Anisotropic three-photon Rabi model with a Stark term and a Kerr term: second level of a sector

A doublet (σz = ±1, σ₊ = σ₋† = |↑⟩⟨↓|) couples to an untruncated oscillator a. In units of a's quantum,
H = a†a + 1.5σz − 0.25σz a†a + 0.5a†²a² + 0.02(a³σ₊ + a†³σ₋) + 0.2(a†³σ₊ + a³σ₋).
Enclose the second-lowest eigenvalue E among the states that H connects to |0,↑⟩ (no quanta).

Bounds are rounded outwards (lower ones down, upper ones up). Gaps and percentage errors come from the printed numbers.

a³σ₋ annihilates |0,↑⟩, and a†³σ₋ and a†³σ₊ alternately generate |0,↑⟩, |3,↓⟩, |6,↑⟩, |9,↓⟩, |12,↑⟩, …. In this chain d(n) = ⟨n|H|n⟩ and β(n) = ⟨n−1|H|n⟩², counting sites from 0.
|6j,↑⟩: d(2j) = 6j + 1.5 − 0.25(6j) + 0.5(6j)(6j−1) = 18j² + 1.5j + 1.5, β(2j) = 0.04(6j)(6j−1)(6j−2).
|6j+3,↓⟩: d(2j+1) = (6j+3) − 1.5 + 0.25(6j+3) + 0.5(6j+3)(6j+2) = 18j² + 22.5j + 5.25, β(2j+1) = 0.0004(6j+3)(6j+2)(6j+1).
Thus d = 1.5, 5.25, 21, 45.75, 76.5, 122.25, 168, 234.75, … and β = 0, 0.0024, 4.8, 0.2016, 52.8, 1.092, 195.84, 3.192, ….

For any weight q > 0, a link can lower the energy by at most qψ(n)² + (β/q)ψ(n−1)², by a completed square. So H ≥ diag R, with R(n) = d(n) − q(n) − β(n+1)/q(n+1) and q(0) = 0. For the tail, q(2j) = 0.5(6j)(6j−1) and q(2j+1) = 0.5(6j+3)(6j+2) give
R(2j) = 18j² + 1.5j + 1.5 − 0.5(6j)(6j−1) − 0.0008(6j+1) = 4.4952j + 1.4992,
R(2j+1) = 18j² + 22.5j + 5.25 − 0.5(6j+3)(6j+2) − 0.08(6j+4) = 7.02j + 1.93.
Beyond site 4, R(n) ≥ R(6) = 14.9848 ≥ x = 4.949, so there the pivots of H − x, eliminated inwards by p(n) = d(n) − x − β(n+1)/p(n+1), are at least q(n). From q(5) = 105, rounding down:
p(4): 71.551 − 1.092/105 → 71.54
p(3): 40.801 − 52.8/71.54 → 40.062
p(2): 16.051 − 0.2016/40.062 → 16.045
p(1): 0.301 − 4.8/16.045 → 0.001
p(0): −3.449 − 0.0024/0.001 → −5.849
With one negative pivot, Sylvester's law of inertia allows at most one level below x, so E ≥ 4.949.

Cutting the chain after site 4 can only raise each level (Ritz). At x = 4.952, rounding up:
p(4): 71.548 → 71.548
p(3): 40.798 − 52.8/71.548 → 40.061
p(2): 16.048 − 0.2016/40.061 → 16.043
p(1): 0.298 − 4.8/16.043 → −0.001
p(0): −3.452 + 0.0024/0.001 → −1.052
Two are negative, so E < 4.952.

Likewise, with more digits and enough sites to converge, for levels 1 to 3:
level | uncoupled | lower | upper
1 | 1.5 | 1.4993 | 1.4994
2 | 5.25 | 4.9515 | 4.9516
3 | 21 | 21.2906 | 21.2907
Levels 1 and 2 stay at least 3.45 apart.

Levels 1 to 3 have the mean spacing D ≈ 9.90. Each row is a separate certificate, whose pivots keep more digits than the worked ones.
last site kept | lower (pivots) | upper (chain cut there) | gap/D | time
1 | 4.93 | 5.26 | 0.033 | 5 ms
2 | 4.95149 | 4.95161 | 1.2e-5 | 5 ms
3 | 4.9515078 | 4.9515097 | 1.9e-7 | 6 ms
4 | 4.9515080082 | 4.9515080085 | 3.0e-11 | 6 ms

The uncertified eigenvector's largest weight is 98% on |3,↓⟩, with ⟨a†a⟩ ≈ 3.05 and ⟨σz⟩ ≈ −0.963. Second-order perturbation theory about site 1 gives 5.25 + 0.0024/3.75 − 4.8/15.75 ≈ 4.9459, which is too low by 0.057% of D.